Stability against breakup of charges (+1, −2, −1, −1, +2) of masses (3, 2, 1.5, 1.5, 1) in a plane

Five point charges move in a continuous plane, with H = Σ pᵢ²/2mᵢ + Σᵢ<ⱼ qᵢqⱼ/rᵢⱼ and ħ = 1. Particles 1 to 5 have charges +1, −2, −1, −1, +2 and masses 3, 2, 1.5, 1.5, 1. E is the bottom of the spectrum, at zero total momentum, with identical particles symmetric in space. Labels such as 12 name groups of particles. Is there a bound state, and by how much?

All bounds are rounded outwards (lower ones down, upper ones up). Percentages come from the printed numbers and, except the first trial function's, are rounded down.

By the HVZ theorem the continuum starts at the lowest breakup into two fragments. A trial energy proves binding only against lower bounds on those. A fragment with no attraction counts as 0, and a pair with attraction −g/r and ν = 1/mᵢ + 1/mⱼ has −2g²/ν. Triples are bounded below by a verified local energy (Barta) or by their pairs, and quadruples by a splitting into triples. Upper bounds come from Gaussians or from their own breakups. Rounded outwards:
12: g = 2, ν = 5/6, energy −9.6
13, 14: g = 1, ν = 1, energy −2
25: g = 4, ν = 1.5, energy [−21.3334, −21.3333]
35, 45: g = 2, ν = 5/3, energy −4.8
123, 124: [−9.6144, −9.6000], not shown to be below its pair 12
125: [−21.8324, −21.6911], at least 1.6% below its pair 25
134: [−2.2436, −2.2292], at least 11% below its pair 13
135, 145: [−4.8070, −4.8000], not shown to be below its pair 35
235, 245: [−21.4260, −21.3335], at least 4.6×10⁻⁴% below its pair 25
345: [−7.3802, −7.3398], at least 52% below its pair 35
1234: [−9.6135, −9.6000]
1235, 1245: [−25.6664, −23.9531]
1345: [−8.7696, −7.7627]
2345: [−21.4512, −21.3335]

The breakups, up to symmetry, are:
fragments | their charges | energy
1235 + 4 | 0, −1 | [−25.6664, −23.9531]
134 + 25 | −1, 0 | [−23.5770, −23.5625]
235 + 14 | −1, 0 | [−23.4260, −23.3335]
125 + 34 | +1, −2 | [−21.8324, −21.6911]
2345 + 1 | −2, +1 | [−21.4512, −21.3335]
345 + 12 | 0, −1 | [−16.9802, −16.9398]
123 + 45 | −2, +1 | [−14.4144, −14.4000]
1234 + 5 | −3, +2 | [−9.6135, −9.6000]
1345 + 2 | +1, −2 | [−8.7696, −7.7627]
135 + 24 | +2, −3 | [−4.8070, −4.8000]
234 + 15 | −4, +3 | 0
The lowest is 1235 + 4.

A first trial function is exp(−Σ aᵢⱼrᵢⱼ²), with a₁₂ = 0.061, a₁₃ = a₁₄ = 0.64, a₂₅ = 11, a₃₅ = a₄₅ = 0.015 and the rest zero. Its kinetic energy is Σaν ≈ (0.061 × 5/6 + 2 × 0.64 × 1 + 11 × 1.5 + 2 × 0.015 × 5/3) ≈ 17.88. Each ⟨1/r⟩ is √(2π/Ω), where Ω is the pair's resistance in a network of conductances aᵢⱼ: Ω₁₂ = 11.08, Ω₁₃ = Ω₁₄ = 1.533, Ω₁₅ = 11.11, Ω₂₃ = Ω₂₄ = 12.11, Ω₂₅ = 0.09075, Ω₃₄ = 3.053, Ω₃₅ = Ω₄₅ = 12.14. The potential energy is −2 × 0.7530 − 2 × 2.025 + 2 × 0.7520 + 4 × 0.7203 − 4 × 8.321 + 1.435 − 4 × 0.7194 ≈ −35.90. The total, about −18.02, is 30% short of −25.6664.

Sums of such Gaussians, symmetrized and with every aᵢⱼ locally optimized as a random search adds terms, under a growing cap on their widths, give in ball arithmetic the upper bounds U. Margins are relative, and rounded down.
Gaussians | U | margin below −25.6664 | below −23.9531 (no proof) | seconds
1 | −18.46 | −28.1% | −23.0% | 0.09
4 | −23.03 | −10.3% | −3.86% | 0.4
12 | −23.47 | −8.56% | −2.02% | 1.2
35 | −24.1975 | −5.73% | 1.02% | 2.5
100 | −24.3128 | −5.28% | 1.50% | 6.9
300 | −24.3365 | −5.19% | 1.60% | 30

The best U is 0.38 below the fragments' own upper bound, but two upper bounds prove nothing. Binding stays unproved until 1235 + 4 can be shown to lie above −24.3365. A separate splitting of H into triples gives E ≥ −28.304, so the binding energy is at most 4.36.

In the last trial state (⟨1/r⟩ is rounded so as to raise the energy, and ⟨r⟩ is uncertified):
pairs | qᵢqⱼ | ⟨1/r⟩ | ⟨r⟩ | ⟨r⟩ of the pair alone
12 | −2 | 5.0835 | 0.465 | 0.208
13, 14 | −1 | 2.8911 | 0.738 | 0.500
15 | +2 | 3.3264 | 0.516 | –
23, 24 | +2 | 2.1109 | 0.826 | –
25 | −4 | 9.8421 | 0.211 | 0.188
34 | +1 | 1.3963 | 1.13 | –
35, 45 | −2 | 2.4618 | 0.823 | 0.417